The 4dδ level of PO²²⁺ at R = 2 bohr

An electron in ℝ³ has H = −½Δ − 15/r_A − 8/r_B in atomic units, with A and B fixed 2 apart. In ξ = (r_A+r_B)/2 and η = (r_B−r_A)/2, 4dδ has axial angular momentum m = 2, one node in ξ and no node in η. We enclose the 4dδ eigenvalue E.

Bounds are rounded outwards (lower ones down, upper ones up). Gaps and percentages come from the printed numbers, unless stated otherwise.

At R = 0 the level is the 4d state of charge 23, at −529/32. At large R, 4dδ becomes A's n = 4 parabolic state with n₁ = 1, n₂ = 0, at −225/32.

With E = −(1/2)p², 2r_Ar_B(H−E) splits into
X = −∂(ξ²−1)∂ + 4/(ξ²−1) + p²(ξ²−1) − 46ξ on ξ > 1 and Y = −∂(1−η²)∂ + 4/(1−η²) + p²(1−η²) − 14η on |η| < 1.
Let α be X's second eigenvalue, and β Y's lowest. Both grow with p, and they cancel at the p of 4dδ. So any p and λ with α ≥ λ ≥ −β prove E ≥ −(1/2)p², and the reverse inequalities prove the reverse.

For a lower bound take p = 4.55 and λ = −14.8, and put ν = 46/2p = 460/91 and x = 9.1(ξ−1). Expand in Laguerre functions, f = x e^(−x/2) Σ cₖLₖ⁽²⁾(x), whose squared norms go as the binomials C(k+2,2). X is the diagonal 18.2(k+3/2) − ν(ν−1) − 46, plus D†D with D = x d/dx + x/2 − 369/91, minus 18.2/(x+18.2). D†D is a sum of squares that link neighbouring k. The last term is −1 plus more squares, since f²x/(x+18.2) is the minimum of (f−d)² + xd²/18.2 over a second series d with coefficients dₖ. Dropping the squares that reach k ≥ 3 can only lower X + 14.8. It leaves a diagonal tail ≥ 29.2 and this form, exact in the proof and rounded here:
−25.40c₀² − 21.59c₁² + 66.01c₂² + (3.055c₀ + 3c₁)² + 3(2.055c₁ + 4c₂)² + (c₀ − d₀)² + 3(c₁ − d₁)² + 6(c₂ − d₂)² + 0.1648(d₀ − d₁)² + 0.6593(d₁ − d₂)².
Gaussian elimination, here and below on the exact form, gives the pivots 1.16 (d₀), −15.9 (c₀), 3.80 (d₁), 5.85 (c₁), 6.50 (d₂), 14.0 (c₂). Each negative one counts an eigenvalue under λ, and with one negative pivot, α ≥ −14.8.

On series Σ (2l+1)uₗPₗ⁽²⁾(η) of associated Legendre functions, Y − 14.8 has the form Σ C(l+2,4)[(2l+1)(l²+l−28.8)uₗ² + 14(l+3)(uₗ−uₗ₊₁)² + 20.7025(l+3)(l+4)(uₗ−uₗ₊₂)²/(2l+3)]. Dropping the squares that reach l ≥ 8 leaves a tail ≥ 43.2 and this symmetric 6×6 band matrix:
l | diagonal | to l+1 | to l+2 | pivot
2 | 44.73 | −70 | −88.73 | 44.7
3 | 385.1 | −420 | −483.1 | 275
4 | 2372 | −1470 | −1581 | 1062
5 | 10348 | −3920 | −4013 | 3849
6 | 26333 | −8820 | – | 9103
7 | 64241 | – | – | 29386
With no negative pivot, β ≥ 14.8 and E ≥ −(1/2)(4.55)² ≥ −10.36.

For an upper bound keep every square, but set the coefficients with k ≥ 3 or l ≥ 8 to zero, which can only raise α and β. At p = 4.5, λ = −15 and ν = 46/9, X + 15 gives
−26.01c₀² − 24.04c₁² + 59.93c₂² + (3.111c₀ + 3c₁)² + 3(2.111c₁ + 4c₂)² + 6(1.111c₂)² + (c₀ − d₀)² + 3(c₁ − d₁)² + 6(c₂ − d₂)² + 0.1667(d₀ − d₁)² + 0.6667(d₁ − d₂)² + 1.667d₂²,
with pivots 1.17 (d₀), −16.2 (c₀), 3.81 (d₁), 4.22 (c₁), 8.15 (d₂), −31.7 (c₂), so α < −15. Y − 15 gives Σ C(l+2,4)[(2l+1)(l²+l−29)uₗ² + 14(l+3)(uₗ−uₗ₊₁)² + 20.25(l+3)(l+4)(uₗ−uₗ₊₂)²/(2l+3)], which is about −7499 at (u₂, u₃, u₄, u₅, u₆, u₇) = (100, 43, 16, 5, 1, 0). So β < 15 and E < −10.12.

Keeping N Laguerre and L Legendre terms, and tuning p, gives these bounds on E. The spreads are the distances between the two bounds on α, and on β, at the true p.
N | L | α spread | β spread | lower | upper | gap/(−E) | time
0 | 0 | – | – | −20.7 | none | – | 7 ms
3 | 2 | 0.09 | 22 | −16.7 | −9.4 | 71% | 8 ms
3 | 4 | 0.09 | 6 | −11.9 | −10.1 | 18% | 9 ms
3 | 6 | 0.09 | 0.2 | −10.281 | −10.221 | 0.59% | 9 ms
4 | 8 | 5×10⁻⁶ | 0.001 | −10.23006 | −10.22975 | 0.0030% | 9 ms
4 | 10 | 5×10⁻⁶ | 5×10⁻⁶ | −10.2297707 | −10.2297685 | 2.2×10⁻⁵% | 9 ms
5 | 12 | 2×10⁻⁸ | 8×10⁻⁹ | −10.2297689035 | −10.2297688975 | 5.9×10⁻⁸% | 9 ms
The first row, with no squares, solves 10p + 23/p − 529/p² = 55. With long cuts but one whole group of squares omitted, the bound is −14.5 without p²(1−η²) (42% too low), −11.7 without D†D (14% too low), −11.7 without 14(1−η) (14% too low) and −10.276 without the differences of the dₖ (0.45% too low).

Uncertified, the eigenfunctions of X and Y for 4dδ have ⟨ξ⟩ = 1.604, ⟨ξ²⟩ = 2.774, ⟨η⟩ = 0.650 and ⟨η²⟩ = 0.464. So ⟨1/r_A⟩ = (1.604 + 0.650)/(2.774 − 0.464) = 0.976, ⟨1/r_B⟩ = (1.604 − 0.650)/(2.774 − 0.464) = 0.413. Their unrounded values give ⟨−½Δ⟩ = 7.71 and, by the virial theorem, dE/dR = 1.3.

Going through the united atom's n = 4 shell, cuts that reach a gap of 0.01% before rounding give:
level | ξ, η nodes | p | N | L | E
4sσ | 3, 0 | 4.4 | 5 | 9 | [−9.5660, −9.5653]
4pσ | 2, 1 | 4.5 | 5 | 10 | [−10.249, −10.247]
4pπ | 2, 0 | 4.4 | 5 | 8 | [−9.8534, −9.8527]
4dσ | 1, 2 | 5.4 | 4 | 9 | [−14.388, −14.387]
4dπ | 1, 1 | 4.7 | 4 | 10 | [−10.841, −10.840]
4dδ | 1, 0 | 4.5 | 4 | 8 | [−10.231, −10.229]
4fσ | 0, 3 | 6.1 | 3 | 12 | [−18.712, −18.710]
4fπ | 0, 2 | 5.6 | 3 | 10 | [−15.510, −15.509]
4fδ | 0, 1 | 4.8 | 3 | 9 | [−11.717, −11.715]
4fφ | 0, 0 | 4.6 | 3 | 8 | [−10.724, −10.723]
This proves 4fσ < 4fπ < 4dσ < 4fδ < 4dπ < 4fφ < 4pσ < 4dδ < 4pπ < 4sσ.